The one-dimensional exponential model of [He–H–H–He–H]³⁺

Four electrons on a continuous line repel by w(r) = exp(−r/2), in atomic units. Fixed nuclei of charges 2, 1, 1, 2 and 1 at x = −5, −2.5, 0.5, 2.5 and 5 attract each with v(x) = −2 exp(−|x + 5|/2) − exp(−|x + 2.5|/2) − exp(−|x − 0.5|/2) − 2 exp(−|x − 2.5|/2) − exp(−|x − 5|/2). E is the lowest singlet, and E′ the lowest triplet. Nuclear repulsion is not included.

Bounds, including those on v, orbital energies and Onsager's cost, are rounded outwards (lower ones down, upper ones up). Gaps and the percentage recovered come from the printed numbers.

Cutting the line at ±12 with Neumann conditions can only lower E, and v ≥ −0.073 outside. With one, two, three or four electrons out there, their repulsion dropped and the rest bounded as below, the energy is at least −5.497 − 0.073 = −5.570, −3.954 − 2 × 0.073 = −4.100, −2.178 − 3 × 0.073 = −2.397 or −4 × 0.073 = −0.292. So a lower bound for |x| < 12 holds on the whole line, up to −5.570.

At the nuclei, v(−5) = −2 − exp(−1.25) − exp(−2.75) − 2 exp(−3.75) − exp(−5) = −2.404, v(−2.5) = −2 exp(−1.25) − 1 − exp(−1.5) − 2 exp(−2.5) − exp(−3.75) = −1.984, v(0.5) = −2 exp(−2.75) − exp(−1.5) − 1 − 2 exp(−1) − exp(−2.25) = −2.192, v(2.5) = −2 exp(−3.75) − exp(−2.5) − exp(−1) − 2 − exp(−1.25) = −2.784 and v(5) = −2 exp(−5) − exp(−3.75) − exp(−2.25) − 2 exp(−1.25) − 1 = −1.715. Inside the cuts, orbitals 1 to 6 have energies of at least −2.178, −1.832, −1.678, −1.448, −1.229, −0.921. Dropping w gives E ≥ −2 × 2.178 − 2 × 1.832 = −8.020.

Onsager: w is positive definite, so the four electrons with countercharges 1, 0.6, 0.5, 1.1 and 0.3 at −5, −2.5, 0.5, 2.5 and 5 have energy ≥ 0, self-terms included. In place of their repulsion, v becomes −exp(−|x + 5|/2) − 0.4 exp(−|x + 2.5|/2) − 0.5 exp(−|x − 0.5|/2) − 0.9 exp(−|x − 2.5|/2) − 0.7 exp(−|x − 5|/2), at a cost of ½(4 + 1² + 0.6² + 0.5² + 1.1² + 0.3²)w(0) + 0.55w(2) + 0.93w(2.5) + 0.3w(3) + 0.15w(4.5) + 0.66w(5) + 0.5w(5.5) + 1.28w(7.5) + 0.3w(10) ≤ 4.125. The new levels inside the cuts give E ≥ −2 × 1.020 − 2 × 0.825 − 4.125 = −7.815, recovering 15% of w's effect (about 1.36).

A preliminary trial state gives E ≤ −6.65. Bazley's inequality w ≥ P[P(w + c)⁻¹P]⁻¹P − c holds for any projection P and shift c > 0. If P keeps the orbital products with energy under the cutoff −6.65 + 6c, all others stay at or above −6.65, and a finite matrix gives the bound. Projected singly, the pairs in the orbitals (1,1,2,2), even or odd under exchange, would trade means for harmonic means:
pair | number | ⟨w⟩ | 1/⟨1/(w + 0.05)⟩ − 0.05
(1,1) even | 1 | 0.627 | 0.534
(1,2) odd | 3 | 0.074 − 0.005 ≈ 0.069 | 0.047
(1,2) even | 1 | 0.074 + 0.005 ≈ 0.079 | 0.048
(2,2) even | 1 | 0.545 | 0.374
First order is about −8.020 + 0.627 + 3 × 0.069 + 0.079 + 0.545 ≈ −6.562. The cutoff −6.35 keeps 53 singlets and gives −6.686. The best trial state's main configurations in the first eight orbitals have these uncertified weights.
orbitals | energy | in that matrix's lowest state | in the best trial state
(1,1,2,2) | −2 × 2.178 − 2 × 1.832 = −8.020 | 0.9022 | 0.8817
(1,2,2,5) | −2.178 − 2 × 1.832 − 1.229 = −7.071 | 0.0145 | 0.0197
(1,1,4,4) | −2 × 2.178 − 2 × 1.448 = −7.252 | 0.0110 | 0.0125
(1,2,2,4) | −2.178 − 2 × 1.832 − 1.448 = −7.290 | 0.0102 | 0.0121
(1,1,3,4) | −2 × 2.178 − 1.678 − 1.448 = −7.482 | 0.0096 | 0.0110
(1,1,2,6) | −2 × 2.178 − 1.832 − 0.921 = −7.109 | 0.0090 | 0.0103
(2,2,3,3) | −2 × 1.832 − 2 × 1.678 = −7.020 | 0.0056 | 0.0080
all others | – | 0.0379 | 0.0447

Rayleigh–Ritz with walls at ±12 gives upper bounds, and gaps are relative to w's effect, 1.36.
c | cutoff | Neumann states | lower | upper | gap | time
0.05 | −6.35 | 53 | −6.686 | −6.649 | 2.7% | 90 ms
0.15 | −5.75 | 131 | −6.671 | −6.656 | 1.1% | 0.13 s
0.3 | −4.85 | 388 | −6.6649 | −6.6585 | 0.47% | 0.22 s
0.5 | −3.65 | 1198 | −6.6623 | −6.6591 | 0.24% | 1.4 s
With fewer states, Neumann cuts at ±6 give −6.842 inside but only −7.071 outside, and walls there give −6.445. Neumann cuts at ±8 give −6.668 inside and −6.034 outside, and walls there give −6.655. Altogether −6.6623 ≤ E ≤ −6.6591.

The same method encloses the other state.
state | bound without w (inside the cuts) | main orbitals and weight | lower | upper | minus E
lowest triplet | −7.866 | (1,1,2,3), 56% | −6.5064 | −6.5012 | [0.1527, 0.1611]

Moving the five nuclei gives:
spacings | nuclear repulsion | that plus E | E′ − E
1.5, 2, 1, 1.5 | 5.1773 | [−3.6291, −3.6250] | [0.3079, 0.3192]
2, 2.5, 1.5, 2 | 3.6436 | [−3.9179, −3.9109] | [0.2077, 0.2206]
2.5, 3, 2, 2.5 | 2.633398 | [−4.0290, −4.0257] | [0.1527, 0.1611]
3, 3.5, 2.5, 3 | 1.9409 | [−4.0653, −4.0592] | [0.1121, 0.1269]
4, 4.5, 3.5, 4 | 1.0960 | [−4.044, −4.032] | [0.0643, 0.0853]
So along this path the total has a local minimum between (2.5, 3, 2, 2.5) and (4, 4.5, 3.5, 4).